Bounds on the lowest ²Σ⁺ and ⁴Σ⁺ levels of LiHe₂H⁵⁺ (line with spacings R, 2R and R, R = 1.25 bohr)

Three electrons move in the continuum around fixed nuclei: He(1), Li, H and He(2) lie on a line in that order, with spacings R, 2R and R, where R = 1.25. In atomic units Ĥ = h₁ + h₂ + h₃ + 1/r₁₂ + 1/r₁₃ + 1/r₂₃, with h = −∇²/2 − 2/r_He(1) − 3/r_Li − 1/r_H − 2/r_He(2). Energies omit the nuclear repulsion, 2/1.25 + 6/1.25 + 3/2.5 + 2/3.75 + 6/3.75 + 4/5 ≈ 10.533. The point group is C∞v, of whose rotations about the z axis only multiples of 45° are used to sort the states. In each of the sectors ²Σ⁺ (totally symmetric) and ⁴Σ⁺, the levels are E₀ ≤ E₁ ≤ …, with each multiplet counted once. Enclose E₀.

Bounds are rounded outwards (lower ones and ρ down, upper ones up). Percentage gaps come from the printed numbers.

The simplest bound unites the centres. With the hydrogen-like g_A = −∇²/2 − 8/r_A, h = (1/4)g_He(1) + (3/8)g_Li + (1/8)g_H + (1/4)g_He(2), so dropping the repulsion and filling each g's shells gives at least −72 for doublets (1s² 2s) and −48 for quartets (1s 2s 2p). The states of h below −1.79 are counted by the eigenvalues above 1 of its Birman–Schwinger kernel. Expanding that in 1540 Sturmians, with a bound on the rest, shows that eigenvalue number 19 is at most 0.988, so there are only 18: 8×σ + 4×π + δ. Gaussian orbitals |i⟩ approximate those, and 4×σ + π more allow for correlation. Bounds on their residuals prove h ≥ Σ eᵢ|i⟩⟨i| − 1.79(1 − P), where P projects on all 24. These are the main ones used below, with their radius about the centre of charge, their mean inverse distance from each kind of centre (which shows where they sit) and their e:

orbital | √⟨r²⟩ | ⟨1/r_He(1)⟩ | ⟨1/r_Li⟩ | ⟨1/r_H⟩ | ⟨1/r_He(2)⟩ | e
1σ | 1.19 | 0.89 | 2.92 | 0.39 | 0.26 | −7.093
2σ | 2.15 | 2.10 | 1.04 | 0.29 | 0.21 | −4.748
3σ | 2.62 | 0.22 | 0.30 | 1.04 | 1.79 | −4.131
4σ | 1.76 | 0.39 | 0.69 | 0.80 | 0.67 | −3.291
1π | 1.8 | 0.70 | 0.91 | 0.36 | 0.25 | −3.244
5σ | 2.2 | 0.47 | 0.65 | 0.73 | 0.56 | −2.680
1δ | 2.5 | 0.44 | 0.51 | 0.33 | 0.25 | −2.039

Without repulsion a configuration has its bare energy, the sum of its e. Bazley's projection restores part of the repulsion: by Cauchy–Schwarz, 1/r₁₂ is at least the operator that is (Q r₁₂ Q)⁻¹ on a set Q of orbital pairs and 0 elsewhere. One use of it is to split Ĥ into pairs, as half the sum of hᵢ + hⱼ + 2/rᵢⱼ. Each term is then above −10.652 (³Σ⁺) as a triplet and −11.357 (¹Σ⁺) as a singlet. That gives (3/4)(−10.652 − 11.357) ≥ −16.507 for doublets, which have on average 3/2 pairs of each kind, and (3/2)(−10.652) ≥ −15.978 for quartets, whose three pairs are all triplets. With the three projected repulsions kept together, a state with an electron outside P is only known to lie above the other two electrons' bound plus that electron's −1.79. That is a ceiling on the bounds, at −12.671 − 1.79 = −14.461 for doublets and −11.087 − 1.79 = −12.877 for quartets. With all pairs in Q, the sectors with the lowest bounds are:

sector | lowest configuration | bare | configurations | E₀ ≥
²Σ⁺ | (1σ)² 2σ | −7.093 − 7.093 − 4.748 = −18.934 | 909 | −16.237
²Π | (1σ)² 1π | −7.093 − 7.093 − 3.244 = −17.430 | 975 | −14.545
²Δ | (1σ)² 1δ | −7.093 − 7.093 − 2.039 = −16.225 | 495 | ceiling
⁴Σ⁺ | 1σ 2σ 3σ | −7.093 − 4.748 − 4.131 = −15.972 | 350 | −14.702
⁴Π | 1σ 2σ 1π | −7.093 − 4.748 − 3.244 = −15.085 | 445 | −13.187
⁴Δ | 1σ 2σ 1δ | −7.093 − 4.748 − 2.039 = −13.880 | 211 | ceiling
⁴Σ⁻ | 1σ (1π)² | −7.093 − 3.244 − 3.244 = −13.581 | 202 | ceiling

The next bare energies in ²Σ⁺ are (1σ)² 3σ at −18.317, (1σ)² 4σ at −17.477 and (1σ)² 5σ at −16.866. The next bare energies in ⁴Σ⁺ are 1σ 2σ 4σ at −15.132, 1σ 2σ 5σ at −14.521 and 1σ 3σ 4σ at −14.515. With Q limited to pairs of the lowest orbitals (39 s in all), the ceiling and the first two levels' bounds are:

orbitals | ²Σ⁺ ceiling | E₀ ≥ | E₁ ≥ | ⁴Σ⁺ ceiling | E₀ ≥ | E₁ ≥
2 | −14.620 | −16.962 | −16.122 | −13.015 | −15.265 | −14.517
3 | −14.619 | −16.404 | −16.121 | −12.923 | −14.759 | −14.425
4 | −14.602 | −16.382 | −16.043 | −12.918 | −14.749 | −13.809
7 | −14.578 | −16.356 | −16.016 | −12.915 | −14.743 | −13.605
11 | −14.572 | −16.348 | −15.978 | −12.898 | −14.724 | −13.577
18 | −14.563 | −16.339 | −15.964 | −12.896 | −14.722 | −13.573
20 | −14.547 | −16.324 | −15.942 | −12.894 | −14.721 | −13.569
24 | −14.461 | −16.237 | −15.829 | −12.877 | −14.702 | −13.546

For a normalized ψ of K symmetrized correlated Gaussians, λ = ⟨Ĥ⟩ is an upper bound and r = (Ĥ − λ)ψ is the residual. If λ < ρ ≤ E₁, then (Ĥ − E₀)(Ĥ − ρ) ≥ 0, which gives Temple's E₀ ≥ λ − ‖r‖²/(ρ − λ). Even with half its kinetic energy, h is certified to stay above −14.1. So with T the electrons' kinetic energy and any s > 0, Ĥ + c ≥ (T + s)/2 for c = 42.3 + s/2. Dividing the product by Ĥ + c discounts the residual's short wavelengths, and gives the weighted bound E₀ ≥ λ − μ(ρ + c)/(ρ − λ) for a certified μ ≥ 2⟨r|(T + s)⁻¹|r⟩. Both norms are rounded up far enough to cover the rounding of λ.

²Σ⁺ has ρ = −15.829, s = 10 and c = 47.3:

K | λ | ‖r‖² | μ | Temple's bound | weighted bound | seconds
4 | −15.786 | 30.2 | 0.314 | no bound | no bound | 0.3
8 | −15.949 | 24.4 | 0.180 | −219.3 | −63.156 | 0.7
16 | −16.038 | 19.1 | 0.0837 | −107.5 | −28.642 | 1.5
32 | −16.074 | 10.5 | 0.0265 | −59.0 | −19.479 | 3.8
64 | −16.086 | 6.37 | 0.00734 | −40.9 | −16.985 | 13
128 | −16.089 | 3.45 | 0.00166 | −29.4 | −16.290 | 47
256 | −16.0896 | 1.55 | 0.000358 | −22.04 | −16.1329 | 180

In the last row ρ − λ = 0.2606, so the weighted bound subtracts 0.000358·31.471/0.2606 ≤ 0.0433.

⁴Σ⁺ has ρ = −13.546, s = 10 and c = 47.3:

K | λ | ‖r‖² | μ | Temple's bound | weighted bound | seconds
4 | −14.332 | 33.9 | 0.467 | −57.5 | −34.387 | 0.3
8 | −14.491 | 24.7 | 0.207 | −40.7 | −21.885 | 0.6
16 | −14.602 | 17.4 | 0.0863 | −31.1 | −17.361 | 1.5
32 | −14.638 | 11.4 | 0.0294 | −25.1 | −15.547 | 3.8
64 | −14.652 | 5.94 | 0.00835 | −20.03 | −14.907 | 12
128 | −14.6557 | 3.02 | 0.00173 | −17.38 | −14.7084 | 48
256 | −14.6564 | 1.50 | 0.000351 | −16.01 | −14.6671 | 180

In the last row ρ − λ = 1.1104, so the weighted bound subtracts 0.000351·33.754/1.1104 ≤ 0.0107.

Here are the lower bounds together. In brackets is each one's gap to the best upper bound, relative to the ionization energy (the ion's ground energy, from a separate trial function, less this level's upper bound: −12.526 + 16.089 = 3.563 for ²Σ⁺) and the mean electron repulsion (1.270 for ⁴Σ⁺).

method | ²Σ⁺ | ⁴Σ⁺
united centres | −72 (1569%) | −48 (2625%)
bare | −18.934 (80%) | −15.972 (104%)
pairs | −16.507 (12%) | −15.978 (104%)
Bazley, 24 orbitals | −16.237 (4.1%) | −14.702 (3.6%)
Temple | −22.04 (167%) | −16.01 (107%)
weighted | −16.1329 (1.2%) | −14.6671 (0.84%)
E₀ ∈ | [−16.1329, −16.0896] | [−14.6671, −14.6564]

⁴Σ⁺ − ²Σ⁺ is in [1.4225, 1.4765], and the first row whose bound on ⁴Σ⁺ proves that order is "bare". Adding at least 10.533 for the centres puts ²Σ⁺ above −5.600, at least 3.622 above separated ground-state Li⁺ + He⁺ + He²⁺ + H⁺ (at most −(3 − 5/16)² − 2 ≤ −9.222, by a screened 1s² trial function). Adding at least 10.533 for the centres puts ⁴Σ⁺ above −4.135, at least 4.365 above separated ground-state Li²⁺ + He⁺ + He⁺ + H⁺ (−9/2 − 2 − 2 = −8.5). The lowest doublet is ²Σ⁺, as the same methods give ²Π ≥ −14.545 and at least −14.461 in every other sector. The lowest quartet is ⁴Σ⁺, as the same methods give ⁴Π ≥ −13.187 and at least −12.877 in every other sector. The last trial functions have these means, which are not bounds (Σ runs over the electrons or their pairs, and equivalent centres are averaged):

state | kinetic energy | r₁₂ | Σ1/rᵢⱼ | Σ1/r_He(1) | Σ1/r_Li | Σ1/r_H | Σ1/r_He(2)
²Σ⁺ | 8.973 | 2.82 | 2.015 | 2.198 | 5.379 | 1.731 | 2.406
⁴Σ⁺ | 9.341 | 3.27 | 1.270 | 3.180 | 4.179 | 1.660 | 2.355